Sum-rule bounds on the π polarizability of triplet m-quinomethane

m-Quinomethane, C₇H₆O, is the planar ring C(O)–CH–C(CH₂)–CH–CH–CH, numbered 1 to 6 in that order, with O7 on C1 and C8 on C3. The ring atoms lie on a circle in the yz plane, with z pointing from its centre to C1 and numbers increasing from +z towards +y, and outside bonds are radial (120° angles within substituents). It has C1–C2 = 1.45, C2–C3 = 1.42, C3–C4 = 1.44, C4–C5 = 1.40, C5–C6 = 1.39, C6–C1 = 1.46, C1–O7 = 1.25, C3–C8 = 1.41 and C–H = 1.09 Å. Ĥ is the Coulomb Hamiltonian of 8 π electrons (48 more are frozen) in 8 orbitals: π₁² π₂² π₃² π₄¹ π₅¹ of Hartree–Fock (ROHF) in cc-pVDZ, and the 3 virtual π combinations closest to the STO-3G space. Its rounded integrals define a finite-basis problem, not the continuum one. Energies are in Eh, with totals counted from E(ROHF) = −343.374 Eh. The spin-averaged Fock levels are π₁ −0.548 (30% on C1), π₂ −0.461 (29% on O7), π₃ −0.386 (32% on C5), π₄ −0.162 (34% on C2), π₅ −0.119 (67% on C8), π₆ 0.244 (37% on C5), π₇ 0.281 (29% on C3) and π₈ 0.448. Percentages are uncertified weights of orbitals on atoms and, below, of vectors in excitations i → a of the ROHF determinant (only the largest are listed).

ψ is the lowest of 2352 ³A′ states (in Cs). An excited state n, at ω above it, has strength s = |⟨n|Z|ψ⟩|², where Z sums the electrons' coordinates. Bound α_zz = 2Σs/ω, and likewise α_yy, in atomic units, from the sums m_k = Σsωᵏ, which are expectation values in ψ, and a sharp floor under ω. Bounds are rounded outwards. Widths are taken from the printed bounds; other table entries, intermediate steps and diagnostics use unrounded values.

Z takes ψ into 2351 excited ³A′ states, as 31% π₂ → π₄, 14% π₄ → π₇ and 12% π₃ → π₆. The lowest (58% π₃ → π₄) has ω ≥ Δ = 0.127. Both ψ and Δ come from an untimed diagonalization, and are then verified. The sums are m₀ = 7.01437, m₁ = 2.52068, m₂ = 0.996656 and m₃ = 0.438118. Putting every ω at Δ gives Unsöld's α_zz ≤ 2m₀/Δ = 14.029/0.127 ≈ 111. The mean is a₁ = m₁/m₀ = 0.35936, so by convexity α_zz ≥ 14.029/0.35936 ≈ 39.0. With the variance b₁² = m₂/m₀ − a₁² ≈ 0.01295, the worst case is a 2×2 matrix with elements a₁, b₁ and a* that has one level at Δ. That needs a* = 0.127 + 0.01295/(0.35936 − 0.127) ≈ 0.1827, so α_zz ≤ 14.029/(0.35936 − 0.01295/0.1827) ≈ 48.7. From m₃ the true element is a₂ ≈ 0.5210, and 14.029/(0.35936 − 0.01295/0.5210) ≈ 41.9 is a lower bound again. In general the sums through m_2k fix k Lanczos steps, and α_zz = 2m₀/(a₁ − b₁²/(a₂ − b₂²/…)). As the derivatives of 1/ω alternate in sign, this is too low when cut off after a_k (Gauss), and too high when closed by the a* that puts a pole at Δ (Radau):
k | a_k | b_k | a* | α_zz ≥ | ≤ | width/middle
1 | 0.3594 | 0.1138 | 0.1827 | 39.0 | 48.7 | 22%
2 | 0.5210 | 0.3094 | 0.4100 | 41.9 | 44.7 | 6.5%
3 | 0.7508 | 0.3901 | 0.5735 | 42.97 | 43.93 | 2.2%
4 | 0.9371 | 0.4323 | 0.6409 | 43.40 | 43.75 | 0.80%
5 | 1.180 | 0.5277 | 0.6439 | 43.53 | 43.67 | 0.32%
6 | 1.420 | 0.6279 | 0.6349 | 43.575 | 43.624 | 0.11%
7 | 1.619 | 0.8004 | 0.7779 | 43.586 | 43.606 | 0.046%
8 | 1.737 | 0.8745 | 0.9243 | 43.5904 | 43.5995 | 0.021%

The 8 steps take 60 ms. At k = 2, Gauss puts the rounded strengths 5.538 at 0.301 and 1.476 at 0.580, and Radau 0.691 at 0.127, 6.046 at 0.366 and 0.278 at 0.798. The uncertified spectrum's main lines are 0.285 at 0.155 (26% π₃ → π₅), 0.959 at 0.340 (32% π₄ → π₇) and 1.62 at 0.347 (20% π₅ → π₇). Radau's pole at Δ gives 24% of its bound, but the real level only 3.9% of α_zz. The upper side has 38% of the unrounded slack. The oscillator strengths sum to 2m₁ = 5.04, against 8 active electrons.

Y takes ψ into 2351 excited ³A′ states, as 22% π₅ → π₇, 19% π₃ → π₅ and 15% π₃ → π₆. The lowest (58% π₃ → π₄) has ω ≥ Δ = 0.127. Here m₀ = 4.601, so α_yy ≤ 9.202/0.127 ≈ 72.5, and then:
k | a_k | b_k | a* | α_yy ≥ | ≤ | width/middle
1 | 0.3868 | 0.1012 | 0.1664 | 23.7 | 28.3 | 18%
2 | 0.5230 | 0.3057 | 0.3890 | 25.0 | 26.3 | 5.1%
3 | 0.8023 | 0.4278 | 0.5698 | 25.44 | 25.88 | 1.7%
4 | 0.9902 | 0.5283 | 0.7910 | 25.61 | 25.79 | 0.70%
5 | 1.201 | 0.5669 | 0.9115 | 25.699 | 25.767 | 0.26%

By each table's last row, the difference α_zz − α_yy lies in [17.8234, 17.9005], and its sign is settled at k = 1. At a frequency ν < 0.127, 2/ω becomes 1/(ω − ν) + 1/(ω + ν). At k = 8, the ν² coefficient of α_zz lies in [671.4, 678.9], and α_zz(ν) in:
ν | k = 1 | k = 2 | k = 8
0.038 | [39.4, 51.0] | [42.5, 46.1] | [44.603, 44.627]
0.076 | [40.8, 61.5] | [44.5, 52.2] | [48.31, 48.50]
0.11 | [43.0, 114.9] | [47.8, 80.7] | [57.4, 60.6]